Weighted clusters for the spin-1/2 Heisenberg model on a bond-depleted simple cubic lattice, J = (1, 1)

Spins 1/2 sit on an infinite simple cubic lattice with 1/3 of its bonds removed. Its 3D cell has two sites (A, B), and A(1,0,0) is A shifted by (1,0,0) cells. Each cell's four bonds form two symmetry classes:
class 1, J₁ = 1: A–A(1,0,0), A–A(0,1,0) (making sheets)
class 2, J₂ = 1: A–B, A–B(0,0,−1) (making chains)
H = Σ J Sᵢ·Sⱼ counts each bond once, with ħ = 1. Bound the ground-state energy per site, e.

Bounds are rounded outwards (lower ones down, upper ones up), and a tiny safety margin can shift even round values. Unless stated otherwise, gaps and percentages come from the printed numbers.

Let c₁, c₂ be the means of ⟨S·S⟩ over each class. Then e = c₁ + c₂. Adding angular momenta shows 2c₁ + 2c₂ ≥ −3/2 on a four-arm star (A, B, A(1,0,0), A(−1,0,0), B(0,0,−1)). Multiplying by 0.5 gives e ≥ −0.7500.

Any state bounds e from above. These repeat a unit along the given cell vectors, perhaps with commuting or disjoint gates on top, so that interval arithmetic can evaluate them on the infinite lattice.
optimized unit | repeated by | e ≤
four unentangled spins | (1,1,0) (1,−1,0) (0,0,1) | −0.5 + 10⁻⁶
four spins with 8 commuting gates exp(−iθSᶻSᶻ), one a bond, in local axes | (1,1,0) (1,−1,0) (0,0,1) | −0.6173
one 16-site cluster | (2,0,0) (0,2,1) (0,2,−1) | −0.5846
one 16-site cluster joined by four 4-site gates | (2,−2,0) (1,1,1) (1,1,−1) | −0.6194

For Anderson's cluster bound, spread one cell's total couplings, 2 for c₁ and 2 for c₂, over the matching terms in a cluster, to make an operator W. Averaged over its symmetry copies, ⟨W⟩ = 2e in the ground state, so e ≥ λ/2 for its lowest eigenvalue λ. The weights can be tuned, and other terms added with weights that cancel over equivalent places, since neither changes that average. These are six of 43 clusters tried with tuned weights, each the best trade-off of bound and simplicity in its size range, except V, picked as a weaker contrast:
I, A with four of its six neighbours: A, A(0,1,0), A(0,−1,0), B, B(0,0,−1)
II, B with its two neighbours and five further sites: B, A, A(0,0,1), B(0,0,−1), A(1,0,0), A(−1,0,0), A(0,1,0), A(0,−1,0)
III, A with its six neighbours and four further sites: A, B, B(0,0,−1), A(0,0,1), A(0,0,−1), B(0,0,1), B(0,0,−2), A(1,0,0), A(−1,0,0), A(0,1,0), A(0,−1,0)
IV, B with its two neighbours and ten further sites: B, A, A(0,0,1), B(0,0,1), B(0,0,−1), A(1,0,0), A(−1,0,0), A(0,1,0), A(0,−1,0), A(1,0,1), A(−1,0,1), A(0,1,1), A(0,−1,1)
V, A with its six neighbours and six further sites: A, B, B(0,0,−1), A(0,0,1), A(0,0,−1), A(1,0,0), A(−1,0,0), A(0,1,0), A(0,−1,0), A(2,0,0), A(−2,0,0), A(0,2,0), A(0,−2,0)
VI, B with its two neighbours and twelve further sites: B, A, A(0,0,1), B(0,0,1), B(0,0,−1), A(0,0,−1), A(0,0,2), A(1,0,0), A(−1,0,0), A(0,1,0), A(0,−1,0), A(1,0,1), A(−1,0,1), A(0,1,1), A(0,−1,1)

The table has certified lower bounds on e, with the number of free weights in brackets. The gap is from a row's best bound to the best trial state's energy, relative to that energy's magnitude, 0.6194.
cluster | sites | bonds by class | equal weights | tuned weights | added pair terms | added four-site terms | gap | seconds
I | 5 | 2+2 | −0.7501 | none free | none free | none free | 21% | <0.1
II | 8 | 4+3 | −0.7514 | −0.6883 (2) | −0.6861 (3) | −0.6861 (10) | 11% | 0.2
III | 11 | 4+6 | −0.7647 | −0.6825 (2) | −0.6773 (4) | −0.6771 (10) | 9.3% | 0.5
IV | 13 | 8+4 | −0.6809 | −0.6777 (1) | −0.6654 (3) | −0.6653 (10) | 7.4% | 0.8
V | 13 | 8+4 | −0.9111 | −0.6861 (2) | −0.6796 (3) | none free | 9.7% | 1
VI | 15 | 8+6 | −0.7451 | −0.6754 (2) | −0.6636 (7) | not run | 7.1% | 4
On VI, tuned weights close 55% of the gap from −0.7451 and added pair terms 9.4%. The 11 sites of III beat the 13 of V by 0.0025.

Number the sites of IV from 1 to 13. Each row's terms share its weight evenly.
for | terms | equal weight | mean in a ground state of that W | tuned weight
c₁ | 2–6, 2–7, 2–8, 2–9, 3–10, 3–11, 3–12, 3–13 | 2 | −0.282 | 2
c₂ | 1–2, 1–3 | 1 | −0.359 | 1.2
c₂ | 2–5, 3–4 | 1 | −0.439 | 0.8
Equal weights let c₂ be −0.439 on 2–5 but −0.359 on the equivalent 1–2. Tuning gives these two terms the weights 0.40 and 0.60, and both means become −0.390 in a mixture of the tuned W's lowest states. For total Sᶻ = 5/2, 7/2, 9/2, 11/2, 13/2, W's lowest levels are −1.3555, −1.3555, −1.3555, −0.3327, 1.0000, and no other sector goes below the least of them. With these rounded weights, interval Cholesky factorization proves W ≥ −1.3556, so e ≥ −0.6778. The table's −0.6777 comes from a separate certificate, with the weights tuned to seven decimals.

That optimum still tells apart operators that the lattice makes equivalent. Added terms equalize the sets (a) and (b) in turn.
set | added terms | mean just before its turn | weight
(a) | S·S on 1–6, 1–7, 1–8, 1–9, 1–10, 1–11, 1–12, 1–13 | 0.219 | −0.53
(a) | S·S on 4–10, 4–11, 4–12, 4–13, 5–6, 5–7, 5–8, 5–9 | 0.245 | 0.53
(b) | S·S on 2–3 | 0.184 | −0.25
(b) | S·S on 6–10, 7–11, 8–12, 9–13 | 0.239 | 0.25
The three earlier weights are now 2, 1.17, 0.83. With this rounding, W ≥ −1.3308, so e ≥ −0.6654, a gain of 0.0124. With unrounded weights, the two steps bring 60% and 40% of the gain.

The best lower bound is the table's entry for VI with added pair terms, whose certificate isn't printed. So −0.6636 ≤ e ≤ −0.6194, which is 0.1194 to 0.1636 below the unentangled state's −0.5. Quantum Monte Carlo on 1200 sites at temperature 1/40 gives an uncertified −0.6282 ± 0.0001, 80% of the way from the lower bound to the upper.
uncertified mean | optimum of cluster VI | best trial state | difference × coefficient in e
c₁ | −0.2847 | −0.2602 | 0.0245
c₂ | −0.3788 | −0.3592 | 0.0196
The last column adds up to 0.0441, which differs from cluster VI's gap of 0.0442 owing to rounding.

Retuning cluster IV, without added terms, at other values of J₂ gives these bounds, beside its uncertified means:
J₂ | e ≥ | c₁ | c₂
0.25 | −0.4257 | −0.36 | −0.25
0.5 | −0.4975 | −0.34 | −0.32
0.75 | −0.5833 | −0.31 | −0.36
1.25 | −0.7775 | −0.27 | −0.41
1.5 | −0.8810 | −0.25 | −0.42
2 | −1.0951 | −0.23 | −0.43
Used as a trial state at another J₂, the original ground state has energy e + (c₂)(J₂ − 1), which can't be below that row's bound. Since e ≤ −0.6194, J₂ = 2 gives c₂ ≥ (−1.0951 + 0.6194)/1 ≥ −0.476 and J₂ = 0.25 gives c₂ ≤ (−0.4257 + 0.6194)/(−0.75) ≤ −0.258.